Barta bounds for the 1sσ level of LiH³⁺ at R = 0.5

An electron in ℝ³ has H = −½Δ − 3/r_A − 1/r_B in atomic units, with A and B fixed 0.5 apart. With ξ = (r_A+r_B)/0.5 and η = (r_B−r_A)/0.5, 1sσ is f(ξ)g(η), where f has no node and g has no node. We enclose its energy E without any integral.

Bounds are rounded outwards (lower ones down, upper ones up). Gaps come from the printed bounds.

The atomic ψ = exp(−3r_A) has Hψ/ψ = −9/2 − 1/r_B, which has no floor. With both cusps, exp(−3r_A − r_B) has Hψ/ψ = −5 − 3cos θ, where AB subtends θ at the electron, so −8 ≤ E ≤ −2.

For E = −8p², 2r_Ar_B(H−E) acts on fg as the sum of
X = −(ξ²−1)∂² − 2ξ∂ + p²(ξ²−1) − 2ξ and Y = −(1−η²)∂² + 2η∂ + p²(1−η²) − η.
X's lowest eigenvalue α and Y's lowest β grow with p and cancel at 1sσ, so α + β ≥ 0 at some p proves E ≥ −8p². By Barta's inequality they lie within the ranges of Xf/f and Yg/g for positive trial functions.

From below, take p = 0.894, t = (ξ−1)/(ξ+1) in [0,1), and f = (ξ+1)^(0.119) e^(−0.894ξ)h(t). Then Xf/f has the term (1.788×1.119 − 2)ξ ≥ 0.000772, and the rest is −0.3318 − 0.0142t − [t(1−t)²h″ + (1 − 5.338t + 0.762t²)h′]/h. Put h = exp(∫v dt) with v = 0.003. That makes the rest
−0.3348 + 0.0018t − 0.0023t² − (9×10⁻⁶)t³,
whose turning and end values are −0.3348 at t = 0, −0.3344 at 0.41 and −0.3352 at 1. Adding the ξ term's 0.000772, α ≥ −0.335.
Put g = exp(∫v dη) with v = 0.542 + 0.168η − 0.042η². Then Yg/g = 0.7992 − η − 0.7992η² − (1−η²)(0.4618 + 0.0981η − 0.0173η² − 0.0141η³ + 0.0018η⁴) + 2η(0.542 + 0.168η − 0.042η²)
= 0.3375 − 0.0141η + 0.0158η² + 0.0282η³ − 0.0191η⁴ − 0.0141η⁵ + 0.0018η⁶,
whose turning and end values are 0.3360 at η = −1, 0.3443 at −0.55, 0.3352 at 0.29, 0.3388 at 0.81 and 0.3360 at 1. So β ≥ 0.335, α + β ≥ 0, and E ≥ −8(0.894)² ≥ −6.394. Here and below, coefficients are shown rounded, but each step and value uses the exact ones.

From above, take p = 0.892, and f = (ξ+1)^(0.121) e^(−0.892ξ)h(t). Then Xf/f has the term (1.784×1.121 − 2)ξ ≤ −0.000136, and the rest is −0.3369 − 0.0146t − [t(1−t)²h″ + (1 − 5.326t + 0.758t²)h′]/h. Put h = exp(∫v dt) with v = 0.003. That makes the rest
−0.3399 + 0.0013t − 0.0023t² − (9×10⁻⁶)t³,
whose turning and end values are −0.3399 at t = 0, −0.3397 at 0.29 and −0.3408 at 1. Adding the ξ term's −0.000136, α ≤ −0.339.
Put g = exp(∫v dη) with v = 0.544 + 0.164η − 0.042η². Then Yg/g = 0.7957 − η − 0.7957η² − (1−η²)(0.4599 + 0.0944η − 0.0188η² − 0.0138η³ + 0.0018η⁴) + 2η(0.544 + 0.164η − 0.042η²)
= 0.3357 − 0.0064η + 0.0111η² + 0.0242η³ − 0.0206η⁴ − 0.0138η⁵ + 0.0018η⁶,
whose turning and end values are 0.3240 at η = −1, 0.3381 at −0.40, 0.3350 at 0.20, 0.3379 at 0.72 and 0.3320 at 1. So β ≤ 0.339, α + β ≤ 0, and E ≤ −8(0.892)² ≤ −6.365.

At p = 0.894, α's floor −0.335 becomes −0.346 without the coefficient 0.003. At p = 0.894, β's floor 0.335 becomes −0.75 without the coefficient 0.542, 0.00 without the coefficient 0.168 and 0.25 without the coefficient −0.042. Without (ξ+1)^(0.119), Xf/f would fall like −0.212ξ and give no bound.

Tuning p and the polynomials in the two exponents, of the listed degrees in t and η, gives these bounds on E. It starts from a fit to the finite-difference results below. The slack is how far the floors lie under α and β at the true p.
degrees | lower | upper | gap/(−E) | slack under α, β | time
0, 0 | −15.7 | −3.9 | 185% | 0.01, 1 | 5 ms
0, 1 | −8.01 | −6.08 | 30% | 0.01, 0.3 | 40 ms
1, 2 | −6.51 | −6.29 | 3.4% | 0.0003, 0.04 | 90 ms
1, 3 | −6.388 | −6.371 | 0.27% | 0.0003, 0.003 | 60 ms
2, 4 | −6.3790 | −6.3767 | 0.036% | 1×10⁻⁵, 0.0003 | 70 ms
3, 6 | −6.378039 | −6.377982 | 0.00089% | <10⁻⁶, 8×10⁻⁶ | 0.1 s
4, 8 | −6.3780104 | −6.3780078 | 4.1×10⁻⁵% | <10⁻⁶, <10⁻⁶ | 0.1 s

Finite differences, uncertified, give E ≈ −6.37801 and α = −β ≈ −0.3370. At degree 3, the best Yg/g touches its floor at −1.00 (weight 0.09), 0.27 (weight 0.65) and 1.00 (weight 0.26), the weights being the Lagrange multipliers of the search for the highest floor. As a distribution these have ⟨η⟩ = 0.35 and ⟨η²⟩ = 0.40, against the true 0.34 and 0.39.